A particle in a hexomino with one partition

A · ·
B C ·
D E F

A to F are unit squares. A wall of zero thickness stands between B and C. Bound the lowest eigenvalue λ of the continuum −∇² in the lettered region, with ψ = 0 on its walls. Which shared edges matter most to the lower bound?

Bounds are rounded outwards (lower ones down, upper ones up). Gaps, losses and percentages come from the printed bounds.

Enlarging the region lowers λ, so the enclosing 3×3 box gives λ ≥ π²(1/9 + 1/9) ≥ 2.193. Rounding it into a disc of the same area 6 also lowers it (Faber–Krahn), so λ ≥ 2.4048²π/6 ≥ 3.028. Along a wall-to-wall chord of length ℓ, the kinetic energy is at least π²/ℓ² per unit probability. Summed over the axis-parallel chords through a point, 1/ℓ² is 1/9 + 1/9 = 2/9 in D; 1/9 + 1/4 = 13/36 in E; 1/9 + 1 = 10/9 in A, B and F; 1/4 + 1 = 5/4 in C. So λ ≥ 2π²/9 ≥ 2.193.

The inscribed 1×3 rectangle ABD gives λ ≤ 10π²/9 ≤ 10.97. A better trial state mixes the normalized ground states of three rectangles, each extended by zero: u₁ on ABD (1×3, level 10.97), u₂ on DEF (3×1, level 10.97) and u₃ on CE (1×2, level 12.34). Where they overlap, (∫uᵢuⱼ, ∫∇uᵢ·∇uⱼ) is (0.128, 0.282) for u₁u₂; (0.429, 1.54) for u₂u₃. These are rounded to the safe side, and ψ = 4u₁ + 10u₂ + 7u₃ has ∫ψ² ≥ 235.3 and ∫|∇ψ|² ≤ 2115.34, so λ ≤ 8.990.

Hersch's method gives each shared edge its own number p, and adds p∫ψ² over that edge to the energy on one side and −p∫ψ² on the other, which changes nothing in total. Each square then separates into intervals with these Robin coefficients at their ends (∞ at walls), and λ is at least the lowest square's level. The table gives each interval's two coefficients and its ground state, with rounded constants and coordinates measured within the square, and adds up the exact levels, each rounded down.

square | x ends: ground state | y ends: ground state | level ≥
A | (∞, ∞): sin(πx) | (−1.9, ∞): sinh(1.80(1−y)) | 9.86 − 3.24 = 6.62
B | (∞, ∞): sin(πx) | (−1.8, 1.9): sinh(1.80(1−y) + 1.8) | 9.86 − 3.24 = 6.62
C | (∞, ∞): sin(πx) | (−1.9, ∞): sinh(1.80(1−y)) | 9.86 − 3.24 = 6.62
D | (∞, −0.4): sin(1.26x) | (∞, 1.8): sin(2.25y) | 1.59 + 5.04 = 6.63
E | (0.4, 1.9): cos(1.28x − 0.30) | (∞, 1.9): sin(2.27y) | 1.63 + 5.14 = 6.77
F | (−1.9, ∞): sinh(1.80(1−x)) | (∞, ∞): sin(πy) | −3.24 + 9.86 = 6.62

Hence λ ≥ 6.62, set by A, B, C and F. Subdividing tightens this. Each row below uses the optimal p on its grid for the lower bound, and Rayleigh–Ritz with piecewise biquadratic functions for the upper one. Graded parts grow as 1:3:5:… from both ends.

parts per side | numbers p | functions | lower | upper | gap/upper | time
1 | 5 | 11 | 6.71 | 8.01 | 16% | 6 ms
2 equal | 34 | 69 | 6.83 | 7.77 | 12% | 10 ms
4 equal | 164 | 329 | 7.12 | 7.65 | 6.9% | 20 ms
8 equal | 712 | 1425 | 7.31 | 7.59 | 3.7% | 70 ms
8 graded | 712 | 1425 | 7.43 | 7.55 | 1.6% | 60 ms
16 graded | 2960 | 5921 | 7.503 | 7.540 | 0.49% | 0.2 s

The certificate's 6.62 closes 80% of the gap between Faber–Krahn's 3.028 and the upper bound 7.540.

The undivided squares give 6.713 with optimal p. Here one edge at a time is held at p = 0, a plain Neumann cut, and the others are re-optimized.

edge | size of its best p | λ ≥ | loss
C–E | 1.88 | 4.981 | 1.732
B–D | 1.78 | 5.767 | 0.946
E–F | 1.88 | 5.905 | 0.808
D–E | 0.36 | 6.354 | 0.359
A–B | 1.88 | 6.687 | 0.026